19 free fermions in a floor plan of nine rectangles

· A B ·
· C D E
F G H ·
I · · ·

The lettered columns are 1, 2, 3 and 2 wide, and the rows, from the top, 2, 1, 3 and 2 high. Spinless fermions fill the lowest 19 levels λₙ of the continuum −∇² in their union, which has hard walls. Bound each level and the total energy. Which particle numbers close a shell?

Bounds, including those on the gaps between levels, are rounded outwards (lower ones down, upper ones up). Gaps and percentages come from the printed bounds.

With area 37, the Li–Yau bound on the sum is 2π×19²/37 ≥ 61.30. Cutting the region into rectangles, and freeing each side that isn't entirely wall, lowers every level. A rectangle's levels are π² times the sum of (half-waves/length)² along x and y:

piece | size | hard on | levels/π²
ABCD | 5×3 | left, top | (1/10)² + (1/6)² = 17/450; (3/10)² + (1/6)² = 53/450; (1/10)² + (1/2)² = 13/50; (1/2)² + (1/6)² = 5/18; (3/10)² + (1/2)² = 17/50; (1/2)² + (1/2)² = 1/2; (7/10)² + (1/6)² = 233/450; (1/10)² + (5/6)² = 317/450; (7/10)² + (1/2)² = 37/50; too high: (3/10)² + (5/6)² = 353/450
E | 2×1 | right, bottom, top | too high: (1/4)² + 1 = 17/16
F | 1×3 | left, top | (1/2)² + (1/6)² = 5/18; (1/2)² + (1/2)² = 1/2; too high: (1/2)² + (5/6)² = 17/18
GH | 5×3 | right, bottom | (1/10)² + (1/6)² = 17/450; (3/10)² + (1/6)² = 53/450; (1/10)² + (1/2)² = 13/50; (1/2)² + (1/6)² = 5/18; (3/10)² + (1/2)² = 17/50; (1/2)² + (1/2)² = 1/2; (7/10)² + (1/6)² = 233/450; (1/10)² + (5/6)² = 317/450; (7/10)² + (1/2)² = 37/50; too high: (3/10)² + (5/6)² = 353/450
I | 1×2 | left, right, bottom | too high: 1 + (1/4)² = 17/16

Hard partitions raise every level:

piece | size | levels/π²
ABCDGH | 5×6 | (1/5)² + (1/6)² = 61/900; (1/5)² + (1/3)² = 34/225; (2/5)² + (1/6)² = 169/900; (2/5)² + (1/3)² = 61/225; (1/5)² + (1/2)² = 29/100; (3/5)² + (1/6)² = 349/900; (2/5)² + (1/2)² = 41/100; (3/5)² + (1/3)² = 106/225; (1/5)² + (2/3)² = 109/225; (2/5)² + (2/3)² = 136/225; (3/5)² + (1/2)² = 61/100; (4/5)² + (1/6)² = 601/900; (1/5)² + (5/6)² = 661/900; (4/5)² + (1/3)² = 169/225; (3/5)² + (2/3)² = 181/225; (2/5)² + (5/6)² = 769/900; (4/5)² + (1/2)² = 89/100; 1 + (1/6)² = 37/36; (1/5)² + 1 = 26/25
E | 2×1 | too high: (1/2)² + 1 = 5/4
FI | 1×5 | 1 + (1/5)² = 26/25; too high: 1 + (2/5)² = 29/25

Crouzeix–Raviart levels μₙ on triangles of diameter at most h give 1/λₙ ≤ 1/μₙ + (0.1893h)² (Liu). This proves λ₂₁ ≥ 9.98, which lets the Lehmann–Goerisch method turn 20 piecewise polynomial Ritz functions into lower bounds. Level by level, there are four lower bounds and two upper ones:

n | ≥ cut | ≥ enclosing 8×8 box | ≥ Liu | ≥ Lehmann | ≤ Ritz | ≤ partitioned
1 | 0.372 | 0.308 | 0.622 | 0.62519 | 0.62520 | 0.669
2 | 0.372 | 0.771 | 1.391 | 1.39759 | 1.39760 | 1.492
3 | 1.162 | 0.771 | 1.660 | 1.66997 | 1.66999 | 1.854
4 | 1.162 | 1.233 | 2.352 | 2.36847 | 2.36848 | 2.676
5 | 2.566 | 1.542 | 2.810 | 2.82650 | 2.82651 | 2.863
6 | 2.566 | 1.542 | 3.191 | 3.21730 | 3.21732 | 3.828
7 | 2.741 | 2.004 | 3.805 | 3.84433 | 3.84436 | 4.047
8 | 2.741 | 2.004 | 4.062 | 4.10625 | 4.10628 | 4.650
9 | 2.741 | 2.621 | 4.675 | 4.71772 | 4.71774 | 4.782
10 | 3.355 | 2.621 | 5.093 | 5.14964 | 5.14966 | 5.966
11 | 3.355 | 2.775 | 5.379 | 5.44855 | 5.44859 | 6.021
12 | 4.934 | 3.084 | 5.913 | 5.99079 | 5.99083 | 6.591
13 | 4.934 | 3.084 | 6.238 | 6.34596 | 6.34606 | 7.249
14 | 4.934 | 3.855 | 6.881 | 6.98252 | 6.98264 | 7.414
15 | 5.110 | 3.855 | 7.173 | 7.27220 | 7.27236 | 7.940
16 | 5.110 | 4.009 | 7.597 | 7.71344 | 7.71371 | 8.434
17 | 6.952 | 4.009 | 8.001 | 8.14035 | 8.14061 | 8.784
18 | 6.952 | 4.472 | 8.238 | 8.39630 | 8.39679 | 10.144
19 | 7.303 | 4.472 | 8.585 | 8.75642 | 8.75728 | 10.265

Below, bracketing sums the cut and partitioned columns, and the finer Liu row and the last row sum theirs. The other rows are separate runs. Rows with a polynomial degree use Lehmann–Goerisch and Ritz, on meshes that are plain or graded towards the re-entrant corners. Liu's totals are compared with the last upper bound.

method | size | total ≥ | total ≤ | gap/upper | time
bracketing | 5 and 3 pieces | 69 | 106 | 35% | –
Liu, h = 0.79 | 488 edges | 78.69 | – | 17% | 90 ms
Liu, h = 0.20 | 8144 edges | 93.66 | – | 1.4% | 1.7 s
degree 2 | 145 functions | no bound, as Ritz value 20 is 11.08 | 100.3 | – | 10 ms
degree 3 | 346 functions | 91.2 | 95.5 | 4.5% | 30 ms
degree 3, graded | 790 functions | 93.4 | 95.3 | 2.0% | 60 ms
degree 5, graded | 3526 functions | 94.9694 | 94.9721 | 0.0028% | 0.3 s

With λ₂₀ ≥ 9.50870, the lower bounds' mean spacing is 0.468. The widest proved gaps follow one particle (at least 0.772, or 1.6 spacings), 19 particles (at least 0.751, or 1.6 spacings) and three particles (at least 0.698, or 1.5 spacings). Even the narrowest, after 17 particles, is at least 0.25, so all 19 levels are simple.